Slowest relaxation of collisions that conserve two charges

N particles react by
A + C ⇌ 2B, k = 1 forward, 1 back
A + E ⇌ B + D, k = 3 forward, 1 back
A + F ⇌ B + E, k = 1 forward, 1 back
A + F ⇌ C + D, k = 3 forward, 1 back
B + E ⇌ C + D, k = 3 forward, 1 back
B + F ⇌ C + E, k = 1 forward, 1 back
D + F ⇌ 2E, k = 1 forward, 3 back
at rates k·nn′/N, or k·n(n − 1)/N for like reactants. Bound the master equation's least nonzero decay rate Δ, over all compositions, as N → ∞.

All bounds are rounded outwards (lower ones down, upper ones up). The percentage width comes from the printed bounds.

Write dp/dt = −Hp/N. Detailed balance holds at A:B:C:D:E:F = 1:1:1:3:1:1, so H is similar to a sum of positive terms hᵢⱼ, one for each pair of particles. It conserves n(B) + 2n(C) − 2n(D) − n(E) and n(B) + 2n(C) − n(D) + n(F). Two particles: H = [[1,−2], [−1,2]] on AC,BB; H = [[3,−1], [−3,1]] on AE,BD; H = [[4,−1,−1], [−1,4,−1], [−3,−3,2]] on AF,BE,CD; H = [[1,−1], [−1,1]] on BF,CE; H = [[1,−6], [−1,6]] on DF,EE; and H = 0 on any other pair. So a pair term has norm 7.

Upper bounds. The fractions obey a′ = −ac − 3ae − 4af + b² + bd + be + cd, b′ = 2ac + 3ae + af − 2b² − bd − 4be − bf + cd + ce, c′ = −ac + 3af + b² + 3be + bf − 2cd − ce, d′ = 3ae + 3af − bd + 3be − 2cd − df + 3e², e′ = −3ae + af + bd − 4be + bf + cd − ce + 2df − 6e², f′ = −4af + be − bf + cd + ce − df + 3e². Near an equilibrium, linear observables are eigenfunctions up to an error of order 1/√N, so each nonzero eigenvalue x of the linearized dynamics is at least Δ. Among the species present, its matrix is minus the Jacobian. For absent species it is instead minus the rate matrix of one such particle in that background, which counts as lost when a reaction leaves two of them. A search for equilibria with low x gave these examples. By composition A:B:C:D:E:F,
1:0:0:0:0:0 has [[0,0,0,0,0,0], [0,0,0,0,0,0], [0,0,1,0,0,0], [0,0,0,0,0,0], [0,0,0,0,3,0], [0,0,0,0,0,4]], x³(x − 1)(x − 3)(x − 4) = 0, so Δ ≤ 1.
0:0:1:0:0:0 has [[1,0,0,0,0,0], [0,0,0,0,0,0], [0,0,0,0,0,0], [0,0,0,2,0,0], [0,0,0,0,1,0], [0,0,0,0,0,0]], x³(x − 1)²(x − 2) = 0, so Δ ≤ 1.
0:0:0:1:0:0 has [[0,0,0,0,0,0], [0,1,0,0,0,0], [0,0,2,0,0,0], [0,0,0,0,0,0], [0,0,0,0,0,0], [0,0,0,0,0,1]], x³(x − 1)²(x − 2) = 0, so Δ ≤ 1.
0:0:0:0:0:1 has [[4,0,0,0,0,0], [0,1,0,0,0,0], [0,0,0,0,0,0], [0,0,0,1,0,0], [0,0,0,0,0,0], [0,0,0,0,0,0]], x³(x − 1)²(x − 4) = 0, so Δ ≤ 1.
1:0:0:1:0:0 has [[0,0,0,0,0,0], [0,1,0,0,−3,0], [0,0,3,0,0,−3], [0,0,0,0,0,0], [0,−1,0,0,3,0], [0,0,−1,0,0,5]]/2, x³(x − 1)(x − 2)(x − 3) = 0, so Δ ≤ 1.
0:0:1:0:0:1 has [[5,0,0,−1,0,0], [0,1,0,0,−1,0], [0,0,0,0,0,0], [−3,0,0,3,0,0], [0,−1,0,0,1,0], [0,0,0,0,0,0]]/2, x³(x − 1)²(x − 3) = 0, so Δ ≤ 1.

Lower bounds. H² sums products of pair terms that coincide (≥ 0), share one particle (T) or are disjoint (R ≥ 0). If T + tR ≥ κH for n particles and some fixed t, averaging over the n-subsets of N particles gives T + tR(n − 3)/(N − 3) ≥ κH(N − 2)/(n − 2). For large N the left side is at most H², so Δ ≥ κ/(n − 2). For n = 3, κ is the least generalized eigenvalue away from the zero mode. On the classes of connected states on which H acts, leaving out repeated spectra:
AAC,ABB: H = [[2,−2], [−2,2]], T = [[2,−2], [−2,2]], κ = 1
AAE,ABD: H = [[6,−1], [−6,1]], T = [[18,−3], [−18,3]], κ = 3
AAF,ABE,ACD,BBD: H = [[8,−1,−1,0], [−2,7,−1,−2], [−6,−3,3,−2], [0,−3,−1,4]], T = [[32,−7,−5,4], [−14,28,−1,−12], [−30,−3,7,−2], [12,−18,−1,10]], (κ − 5)(14κ² − 55κ + 29) = 0, κ = (55 − √1401)/28
ABC,BBB: H = [[1,−6], [−1,6]], T = [[4,−24], [−4,24]], κ = 4
ABF,ACE,BBE,BCD: H = [[5,−1,−2,−1], [−1,5,−2,−1], [−1,−1,10,−1], [−3,−3,−6,3]], T = [[9,−3,−12,0], [−3,14,−16,−1], [−6,−8,64,−6], [0,−3,−36,7]], 36κ³ − 372κ² + 1027κ − 792 = 0, κ = 1.327
ACF,BBF,BCE,CCD: H = [[5,−2,−1,−2], [−1,4,−1,0], [−1,−2,5,−2], [−3,0,−3,4]], T = [[11,−10,3,−6], [−5,10,−6,4], [3,−12,12,−6], [−9,12,−9,8]], 12κ³ − 71κ² + 100κ − 33 = 0, κ = 0.4808
ADF,AEE,BDE,CDD: H = [[5,−6,−1,−2], [−1,12,−1,0], [−1,−6,5,−2], [−3,0,−3,4]], T = [[11,−54,7,−6], [−9,90,−12,4], [7,−72,14,−6], [−9,36,−9,8]], 12κ³ − 125κ² + 244κ − 123 = 0, κ = 0.8256
AEF,BDF,BEE,CDE: H = [[7,−1,−2,−1], [−3,3,−6,−1], [−1,−1,14,−1], [−3,−1,−6,3]], T = [[25,−3,−20,−2], [−9,6,−48,5], [−10,−8,128,−10], [−6,5,−60,7]], 32κ³ − 414κ² + 1143κ − 344 = 0, κ = 0.3423
AFF,BEF,CDF,CEE: H = [[8,−1,−1,0], [−2,5,−1,−2], [−6,−3,3,−6], [0,−1,−1,8]], T = [[32,−5,−5,8], [−10,10,1,−16], [−30,3,7,−18], [8,−8,−3,26]], 24κ³ − 205κ² + 494κ − 297 = 0, κ = 0.9052
DEF,EEE: H = [[1,−18], [−1,18]], T = [[12,−216], [−12,216]], κ = 12
So Δ ≥ 0.342.
For n = 4, t = 1, κ is the least generalized eigenvalue away from the zero mode. On the worst classes of connected states on which H acts, leaving out repeated spectra:
AADF,AAEE,ABDE,ACDD,BBDD: H = [[9,−6,−1,−2,0], [−1,18,−1,0,0], [−2,−12,8,−2,−4], [−6,0,−3,5,−2], [0,0,−3,−1,6]], T + R = [[54,−108,0,−16,8], [−18,252,−21,4,4], [0,−252,60,−8,−36], [−48,72,−12,22,−4], [12,36,−27,−2,28]], 64κ⁴ − 1764κ³ + 15197κ² − 48324κ + 43380 = 0, κ = 1.462
ACCF,BBCF,BCCE,CCCD: H = [[6,−2,−1,−3], [−2,4,−2,0], [−1,−2,6,−3], [−3,0,−3,6]], T + R = [[24,−12,6,−18], [−12,14,−14,12], [6,−14,26,−18], [−18,12,−18,24]], 14κ³ − 143κ² + 396κ − 300 = 0, κ = 1.261
ACFF,BBFF,BCEF,CCDF,CCEE: H = [[9,−2,−1,−2,0], [−1,6,−1,0,0], [−2,−4,6,−2,−4], [−6,0,−3,5,−6], [0,0,−1,−1,10]], T + R = [[54,−20,−2,−16,16], [−10,28,−9,4,4], [−4,−36,28,−4,−44], [−48,24,−6,22,−36], [8,4,−11,−6,60]], 98κ⁴ − 1868κ³ + 12303κ² − 32028κ + 26684 = 0, κ = 1.586
So Δ ≥ 0.630.

Lower bounds on Δ as n grows. Knabe's version uses only the n-particle gap ε and the pair term's norm, and the other columns are κ/(n − 2):
n | largest matrix | gap ε of H ≥ | Knabe (ε − 7)/(n − 2) | t = 0 | t = 1 | t = 100 | seconds
3 | 4 | 3 | none | 0.342 | 0.342 | 0.342 | 0.1
4 | 8 | 4 | none | 0.630 | 0.630 | 0.630 | 0.2
5 | 10 | 5 | none | 0.708 | 0.708 | 0.708 | 0.3
7 | 20 | 7 | none | 0.790 | 0.792 | 0.792 | 0.8
10 | 47 | 9.847 | 0.355 | 0.828 | 0.834 | 0.838 | 2

So 0.838 ≤ Δ ≤ 1, a width of 16% of the upper bound. A worst state (uncertified) at n = 10, t = 100 has mean composition 2:8:70:4:1:15%, against 0:0:100:0:0:0% for the nearest tied best equilibrium above.